Consistent marginals for the spin-(½, 1) XXZ chain with single-ion anisotropy and rhombic anisotropy

Each cell n ∈ ℤ has spins aₙ and bₙ of lengths ½ and 1 (ħ = 1), and

H = Σₙ [aˣₙbˣₙ + aʸₙbʸₙ + bˣₙaˣₙ₊₁ + bʸₙaʸₙ₊₁ + 2 (aᶻₙbᶻₙ + bᶻₙaᶻₙ₊₁) + 0.5 (bᶻₙ)² − 0.25 [(bˣₙ)² − (bʸₙ)²]].

Bound the ground-state energy per cell, e, by requiring a cluster's density matrix to look translation invariant.

Gaps and percentages come from the printed, rounded numbers, unless stated otherwise.

On the consecutive sites b₁, a₂, b₂, a₃, b₃ (written b₁…b₃), sharing each term equally among its copies gives

K = (1/2) (aˣ₂bˣ₂ + aʸ₂bʸ₂ + aˣ₃bˣ₃ + aʸ₃bʸ₃ + bˣ₁aˣ₂ + bʸ₁aʸ₂ + bˣ₂aˣ₃ + bʸ₂aʸ₃) + aᶻ₂bᶻ₂ + aᶻ₃bᶻ₃ + bᶻ₁aᶻ₂ + bᶻ₂aᶻ₃ + (1/6) [(bᶻ₁)² + (bᶻ₂)² + (bᶻ₃)²] − (1/12) [(bˣ₁)² − (bʸ₁)² + (bˣ₂)² − (bʸ₂)² + (bˣ₃)² − (bʸ₃)²],

whose translates add up to H. The sectors of K begin at −1.833801 for even parity of the number of steps down from all spins up and −1.717 for odd. So e ≥ −1.83381 (bounds are verified and rounded outwards). Averaged over translations, the true state has the same reduced density matrix (marginal) on b₁a₂b₂ and b₂a₃b₃, and minimizing ⟨K⟩ under that condition raises the bound to −1.8174. To see what matters, each row below requires one more operator to have the same mean on all its copies in the cluster. Each was picked for its gain and simplicity, from up to 13 tried at that step. Any last rows that gained almost nothing are left out.

operator | copies' means in the previous optimal density matrix | e ≥ | part of the full gain so far | lost if only this row is dropped (from unrounded values)
(bˣₙ)² − (bʸₙ)² | 0.29, 0.14, 0.29 | −1.8297 | 25% | 28%
aʸₙbʸₙ | −0.108, −0.143 | −1.8264 | 45% | 0.9%
aᶻₙbᶻₙ | −0.395, −0.424 | −1.8219 | 73% | 2%
bᶻₙaᶻₙ₊₁ | −0.413, −0.397 | −1.8202 | 83% | 3%
aˣₙbˣₙ + aʸₙbʸₙ | −0.304, −0.312 | −1.8196 | 87% | 1%
bˣₙaˣₙ₊₁ | −0.180, −0.177 | −1.8195 | 87% | 1%

The multipliers of these conditions add terms that cancel between translates. Rounded, they give the certificate

K′ = 0.6 (aˣ₂bˣ₂ + aʸ₂bʸ₂) + 0.4 (aˣ₃bˣ₃ + aʸ₃bʸ₃) + 0.5 (bˣ₁aˣ₂ + bʸ₁aʸ₂) + 0.5 (bˣ₂aˣ₃ + bʸ₂aʸ₃) + 1.2 aᶻ₂bᶻ₂ + 0.8 aᶻ₃bᶻ₃ + 0.7 bᶻ₁aᶻ₂ + 1.3 bᶻ₂aᶻ₃ + 0.15 (bᶻ₁)² + 0.2 (bᶻ₂)² + 0.15 (bᶻ₃)² − 0.05 [(bˣ₁)² − (bʸ₁)²] − 0.15 [(bˣ₂)² − (bʸ₂)²] − 0.05 [(bˣ₃)² − (bʸ₃)²] − 0.15 aʸ₂bʸ₂ + 0.15 aʸ₃bʸ₃ − 0.15 bˣ₁aˣ₂ + 0.15 bˣ₂aˣ₃.

The sectors of K′ begin at −1.82032 for even parity and −1.754 for odd. So e ≥ −1.8204. The last row's −1.8195 uses the multipliers before rounding, and the full −1.8174 uses all the conditions, in separate certificates.

Matrix-product states of bond dimension χ give e ≤ −1.791 (χ = 2), −1.7954 (χ = 4) and −1.7955 (χ = 8 to 32). The best product state found has −1.5156, so the correlation energy is about 0.2799. The table's three lower bounds impose no condition, equal means for the terms of H, and equal marginals. The gap from the third to −1.7955 is given relative to the correlation energy.

best cluster tried of each length | states | no condition | terms of H | marginals | gap | time
b₁a₂b₂ | 18 | −1.860 | −1.860 | −1.860 | 23% | 0.03 s
a₁…b₂ | 36 | −1.974 | −1.859 | −1.859 | 23% | 0.04 s
b₁…b₃ | 108 | −1.83381 | −1.820 | −1.8174 | 7.8% | 0.09 s
a₁…b₃ | 216 | −1.881 | −1.809 | −1.8034 | 2.8% | 0.4 s
a₁…a₄ | 432 | −1.933 | −1.809 | −1.8014 | 2.1% | 3 s

Hence −1.8014 ≤ e ≤ −1.7955. The lower bound comes from the marginals on a₁…a₄, by a separate certificate that is not printed. On a₁…a₄, operators outside H close 56% of the gap left at −1.809.

uncertified mean | optimum on 5 spins | on 7 | trial state
aˣₙbˣₙ + aʸₙbʸₙ | −0.306 | −0.286 | −0.273
bˣₙaˣₙ₊₁ + bʸₙaʸₙ₊₁ | −0.306 | −0.286 | −0.273
aᶻₙbᶻₙ | −0.401 | −0.410 | −0.419
bᶻₙaᶻₙ₊₁ | −0.401 | −0.410 | −0.419
(bᶻₙ)² | 0.901 | 0.913 | 0.923
(bˣₙ)² − (bʸₙ)² | 0.216 | 0.178 | 0.135
aʸₙbʸₙ | −0.124 | −0.122 | −0.125
bˣₙaˣₙ₊₁ | −0.181 | −0.163 | −0.148

The optimum has entropy under 0.01 bits on b₁…b₃ but 1.46 on b₁a₂b₂, a drop that no translation-invariant state can have. On a₁…a₄ the drop is 0.71 bits.

With coefficient g on O = (bˣₙ)² − (bʸₙ)², equal marginals within a₁…b₃ and freshly optimized trial states with χ ≤ 16 give:

g | e ≥ | e ≤ | product state | gap | ⟨O⟩ at the optimum | in the trial state
−0.125 | −1.7858 | −1.7828 | −1.5039 | 1.1% | 0.096 | 0.068
−0.25 | −1.8034 | −1.7955 | −1.5156 | 2.8% | 0.181 | 0.135
−0.375 | −1.831 | −1.816 | −1.535 | 5.3% | 0.245 | 0.198
−0.5 | −1.865 | −1.844 | −1.562 | 7.4% | 0.297 | 0.257
−0.75 | −1.950 | −1.922 | −1.636 | 9.8% | 0.387 | 0.360